Frustration among eleven commuting Pauli strings on five qubits

Each site has a spin ½ with Pauli matrices X, Y, Z, and a string is a product of these. Using the relations among its commuting terms, find the lowest eigenvalue E₀ of
  (a) H = −Y₁Z₂ + Y₁X₃ − Z₂X₃ − Y₄Y₅ − Y₁Z₄Z₅ + Y₁X₄X₅ − Z₂X₄X₅ − X₃Z₄Z₅ + X₃X₄X₅ + Y₁Z₂Y₄Y₅ − Z₂X₃Y₄Y₅
  (b) H = −Y₁X₂ − 2Y₁Y₃ − 2X₂Y₃ + Y₄X₅ − 2Y₁Z₄Z₅ + X₂X₄Y₅ − X₂Z₄Z₅ − 2Y₃X₄Y₅ − 2Y₃Z₄Z₅ + 2X₁Y₂X₃X₅ − 2Y₁Y₃Y₄X₅
  (c) H = −X₁Z₂ + X₁Y₃ − Z₂Y₃ + Y₄Y₅ − X₁X₄X₅ − X₁Z₄Z₅ − Z₂X₄X₅ + Y₃Z₄Z₅ − Y₃X₄X₅ − Y₁X₂X₃Y₄ − Y₁Y₂Z₃Y₅
  (d) H = −3Y₁Z₂ − 3Y₁Y₃ − 3Z₂Y₃ + 2X₄Y₅ + Y₁Y₄Z₅ − 2Z₂Y₄Z₅ − Y₃Z₄X₅ − 3Y₃Y₄Z₅ + 2X₁X₂Z₃X₄ + 3X₁X₂Z₃Y₅ − 2X₁Y₂X₃Y₅

(a) Give each string the sign that H favours: g₁ = Y₁Z₂, g₂ = −Y₁X₃, g₃ = Z₂X₃, g₄ = Y₄Y₅, g₅ = Y₁Z₄Z₅, g₆ = −Y₁X₄X₅, g₇ = Z₂X₄X₅, g₈ = X₃Z₄Z₅, g₉ = −X₃X₄X₅, g₁₀ = −Y₁Z₂Y₄Y₅, g₁₁ = Z₂X₃Y₄Y₅. With the projectors uₖ = (1 − gₖ)/2,
  H = −11 + 2u₁ + 2u₂ + 2u₃ + 2u₄ + 2u₅ + 2u₆ + 2u₇ + 2u₈ + 2u₉ + 2u₁₀ + 2u₁₁.

Where a product is −1, at least one factor is −1. Among the frustrated products are
  g₁g₄g₁₀ = (Y₁Z₂Y₄Y₅)(−Y₁Z₂Y₄Y₅) = −1, so u₁ + u₄ + u₁₀ ≥ 1
  g₂g₆g₉ = (X₃X₄X₅)(−X₃X₄X₅) = −1, so u₂ + u₆ + u₉ ≥ 1
  g₇g₈g₁₁ = (−Z₂X₃Y₄Y₅)(Z₂X₃Y₄Y₅) = −1, so u₇ + u₈ + u₁₁ ≥ 1
With weights 2, 2 and 2 they add up to 2u₁ + 2u₂ + 2u₄ + 2u₆ + 2u₇ + 2u₈ + 2u₉ + 2u₁₀ + 2u₁₁ ≥ 6. No coefficient exceeds H's, so E₀ ≥ −11 + 6 = −5.

The strings g₁, g₂, g₄ and g₅ are independent, so some state has g₁ = g₄ = g₅ = 1, g₂ = −1. In it
  g₃ = −g₁g₂ = 1
  g₆ = g₄g₅ = 1
  g₇ = −g₁g₄g₅ = −1
  g₈ = −g₂g₅ = 1
  g₉ = −g₂g₄g₅ = 1
  g₁₀ = −g₁g₄ = −1
  g₁₁ = −g₁g₂g₄ = 1
It pays for g₂, g₇ and g₁₀, and has energy −11 + 2 + 2 + 2 = −5. The bounds meet, so E₀ = −5.

(b) Let g₁ = Y₁X₂, g₂ = Y₁Y₃, g₃ = X₂Y₃, g₄ = −Y₄X₅, g₅ = Y₁Z₄Z₅, g₆ = −X₂X₄Y₅, g₇ = X₂Z₄Z₅, g₈ = Y₃X₄Y₅, g₉ = Y₃Z₄Z₅, g₁₀ = −X₁Y₂X₃X₅, g₁₁ = Y₁Y₃Y₄X₅. Then
  H = −18 + 2u₁ + 4u₂ + 4u₃ + 2u₄ + 4u₅ + 2u₆ + 2u₇ + 4u₈ + 4u₉ + 4u₁₀ + 4u₁₁.

Among the frustrated products are
  g₃g₆g₈ = (−Y₃X₄Y₅)(Y₃X₄Y₅) = −1, so u₃ + u₆ + u₈ ≥ 1
  g₄g₈g₉ = (−Y₃Z₄Z₅)(Y₃Z₄Z₅) = −1, so u₄ + u₈ + u₉ ≥ 1
With weights 2 and 2 they add up to 2u₃ + 2u₄ + 2u₆ + 4u₈ + 2u₉ ≥ 4, so E₀ ≥ −18 + 4 = −14.

The strings g₁, g₂, g₄, g₅ and g₁₀ are independent, so some state has g₁ = g₂ = g₅ = g₁₀ = 1, g₄ = −1. In it
  g₃ = g₁g₂ = 1
  g₆ = g₁g₄g₅ = −1
  g₇ = g₁g₅ = 1
  g₈ = −g₂g₄g₅ = 1
  g₉ = g₂g₅ = 1
  g₁₁ = −g₂g₄ = 1
It pays for g₄ and g₆, and has energy −18 + 2 + 2 = −14. The bounds meet, so E₀ = −14.

(c) Let g₁ = X₁Z₂, g₂ = −X₁Y₃, g₃ = Z₂Y₃, g₄ = −Y₄Y₅, g₅ = X₁X₄X₅, g₆ = X₁Z₄Z₅, g₇ = Z₂X₄X₅, g₈ = −Y₃Z₄Z₅, g₉ = Y₃X₄X₅, g₁₀ = Y₁X₂X₃Y₄, g₁₁ = Y₁Y₂Z₃Y₅. Then
  H = −11 + 2u₁ + 2u₂ + 2u₃ + 2u₄ + 2u₅ + 2u₆ + 2u₇ + 2u₈ + 2u₉ + 2u₁₀ + 2u₁₁.

Among the frustrated products are
  g₁g₂g₃ = (−Z₂Y₃)(Z₂Y₃) = −1, so u₁ + u₂ + u₃ ≥ 1
  g₄g₈g₉ = (−Y₃X₄X₅)(Y₃X₄X₅) = −1, so u₄ + u₈ + u₉ ≥ 1
With weights 2 and 2 they add up to 2u₁ + 2u₂ + 2u₃ + 2u₄ + 2u₈ + 2u₉ ≥ 4, so E₀ ≥ −11 + 4 = −7.

The strings g₁, g₂, g₄, g₅ and g₁₀ are independent, so some state has g₁ = g₂ = g₄ = g₅ = g₁₀ = 1. In it
  g₃ = −g₁g₂ = −1
  g₆ = g₄g₅ = 1
  g₇ = g₁g₅ = 1
  g₈ = g₂g₄g₅ = 1
  g₉ = −g₂g₅ = −1
  g₁₁ = g₁g₂g₄g₁₀ = 1
It pays for g₃ and g₉, and has energy −11 + 2 + 2 = −7. The bounds meet, so E₀ = −7.

(d) Let g₁ = Y₁Z₂, g₂ = Y₁Y₃, g₃ = Z₂Y₃, g₄ = −X₄Y₅, g₅ = −Y₁Y₄Z₅, g₆ = Z₂Y₄Z₅, g₇ = Y₃Z₄X₅, g₈ = Y₃Y₄Z₅, g₉ = −X₁X₂Z₃X₄, g₁₀ = −X₁X₂Z₃Y₅, g₁₁ = X₁Y₂X₃Y₅. Then
  H = −25 + 6u₁ + 6u₂ + 6u₃ + 4u₄ + 2u₅ + 4u₆ + 2u₇ + 6u₈ + 4u₉ + 6u₁₀ + 4u₁₁.

Among the frustrated products are
  g₁g₅g₆ = (−Z₂Y₄Z₅)(Z₂Y₄Z₅) = −1, so u₁ + u₅ + u₆ ≥ 1
  g₄g₉g₁₀ = (X₁X₂Z₃Y₅)(−X₁X₂Z₃Y₅) = −1, so u₄ + u₉ + u₁₀ ≥ 1
With weights 2 and 4 they add up to 2u₁ + 4u₄ + 2u₅ + 2u₆ + 4u₉ + 4u₁₀ ≥ 6, so E₀ ≥ −25 + 6 = −19.

The strings g₁, g₂, g₄, g₅ and g₉ are independent, so some state has g₁ = g₂ = g₄ = 1, g₅ = g₉ = −1. In it
  g₃ = g₁g₂ = 1
  g₆ = −g₁g₅ = 1
  g₇ = −g₂g₄g₅ = 1
  g₈ = −g₂g₅ = 1
  g₁₀ = −g₄g₉ = 1
  g₁₁ = −g₁g₂g₄g₉ = 1
It pays for g₅ and g₉, and has energy −25 + 2 + 4 = −19. The bounds meet, so E₀ = −19.